Bottom of the lowest band, from local energies, in a rectangular lattice with plane group p2gg

A particle in the infinite continuum has H = −∇² + V, where

V = −2 C₁ + 2 C₂
C₁ = cos x cos y
C₂ = sin x sin 2y

The coordinates are the phases bᵢ·r of the cell's reciprocal basis, so ∇² = ∂x² + 0.75∂y², with energies in units of ħ²b₁²/2m. Reciprocal vectors G = (h, j) have integer entries, and |G|² = h² + 0.75j². Bound the least energy E₀, which is measured from V's mean.

Bounds are rounded outwards (lower ones down, upper ones up). Percentages come from the printed numbers.

Term by term V ≥ −(2×1 + 2×1) = −4, and subdividing the cell proves V ≥ v = −2.51. To improve on E₀ ≥ −2.51, write H = (∇ + ∇S)†·(∇ + ∇S) + ε, with S real and periodic. Here ε = V + ∇²S − |∇S|² is the local energy of exp(−S). The first term is nonnegative and annihilates exp(−S), so min ε ≤ E₀ ≤ max ε (Barta).

Build S from C₁ and C₂. Each symmetrized wave C below has −∇²C = tC, so its coefficient in ∇Cᵢ·∇Cⱼ is that in CᵢCⱼ times (tᵢ + tⱼ − t)/2.

wave | t | size at most
C₁ | 1.75 | 1
C₂ | 4 | 1
C₃ = cos 2y | 3 | 1
C₄ = cos 2x | 4 | 1
C₅ = sin 2x sin y | 4.75 | 1
C₆ = cos 2x cos 2y | 7 | 1
C₇ = sin 2x sin 3y | 10.75 | 1
C₈ = cos 4y | 12 | 1
C₉ = cos 2x cos 4y | 16 | 1

C₁² = 1/4 + (1/4) C₃ + (1/4) C₄ + (1/4) C₆, so |∇C₁|² = 7/16 + (1/16) C₃ − (1/16) C₄ − (7/16) C₆
C₁C₂ = (1/4) C₅ + (1/4) C₇, so ∇C₁·∇C₂ = (1/8) C₅ − (5/8) C₇
C₂² = 1/4 − (1/4) C₄ − (1/4) C₈ + (1/4) C₉, so |∇C₂|² = 1 − (1/2) C₄ + (1/2) C₈ − C₉

For S = s₁C₁ + s₂C₂, ε has mean −0.4375 s₁² − s₂², and its terms include C₁ times −2 − 1.75 s₁ and C₂ times 2 − 4 s₂.

The coefficients −8/7 and 0.5 would make ∇²S cancel V. Tuned for a term-by-term estimate, S = −0.5 C₁ + 0.5 C₂ gives
ε = −0.359375 − 1.125 C₁ − 0.015625 C₃ + 0.140625 C₄ + 0.0625 C₅ + 0.109375 C₆ − 0.3125 C₇ − 0.125 C₈ + 0.25 C₉.
The waves add up to at most 2.1407 in size, so E₀ ≥ −2.501.

Tuned for the true minimum, S = −0.63 C₁ + 0.35 C₂ gives
ε = −0.29614375 − 0.8975 C₁ + 0.6 C₂ − 0.02480625 C₃ + 0.08605625 C₄ + 0.055125 C₅ + 0.17364375 C₆ − 0.275625 C₇ − 0.06125 C₈ + 0.1225 C₉.
Subdivision proves −1.049 ≤ ε ≤ 0.94 everywhere.

Since min ε is concave in S, it can be maximized numerically, and then proved by subdivision. The listed waves join S in order of their terms' sizes in the last ε above. The shortfall is measured from the upper end of −0.69302 ≤ E₀ ≤ −0.69301, which Ritz's method and a Schur complement give in 456 fully symmetric functions (the ground state is positive, so it has that symmetry).

waves in S | rounded coefficients of C₁, C₂ | E₀ ≥ | relative shortfall | time
C₁ and C₂ | −0.62, 0.35 | −1.049 | 51% | 57 ms
+ C₆, C₇ | −0.77, 0.40 | −0.927 | 34% | 29 ms
+ C₄, C₈, C₉ | −0.88, 0.43 | −0.811 | 17% | 78 ms
+ C₃, C₅ | −0.88, 0.43 | −0.788 | 14% | 86 ms
+ 9 more from the previous row's ε | −0.96, 0.46 | −0.722 | 4.2% | 0.2 s
+ 18 more from the previous row's ε | −1.0, 0.47 | −0.6987 | 0.82% | 0.9 s

Second-order perturbation theory gives −2²×(1/4)/1.75 − 2²×(1/4)/4 ≈ −0.8214, which is provably too low, by about 19% of |E₀|.

Scale V by λ, and compare the first row's bound and relative shortfall with those of the Schur complement on the 5 functions of least t, which lowers λV among the rest to a floor proved afresh for each λ. Barta's bounds use the unrounded coefficients.

λ | E₀ at most | floor of λV | rounded coefficients in S | Barta | Schur
0.25 | −0.050635 | −0.626 | −0.25, 0.11 | −0.1125 (122%) | −0.050664 (0.057%)
1 | −0.69301 | −2.51 | −0.62, 0.35 | −1.049 (51%) | −0.714 (3.0%)
4 | −5.61 | −10.1 | −1.2, 0.90 | −6.46 (15%) | −7.62 (36%)
16 | −30.0 | −40.1 | −2.4, 2.0 | −32.1 (7.0%) | −43.9 (46%)

Barta's bound is the higher only at λ = 4 and 16.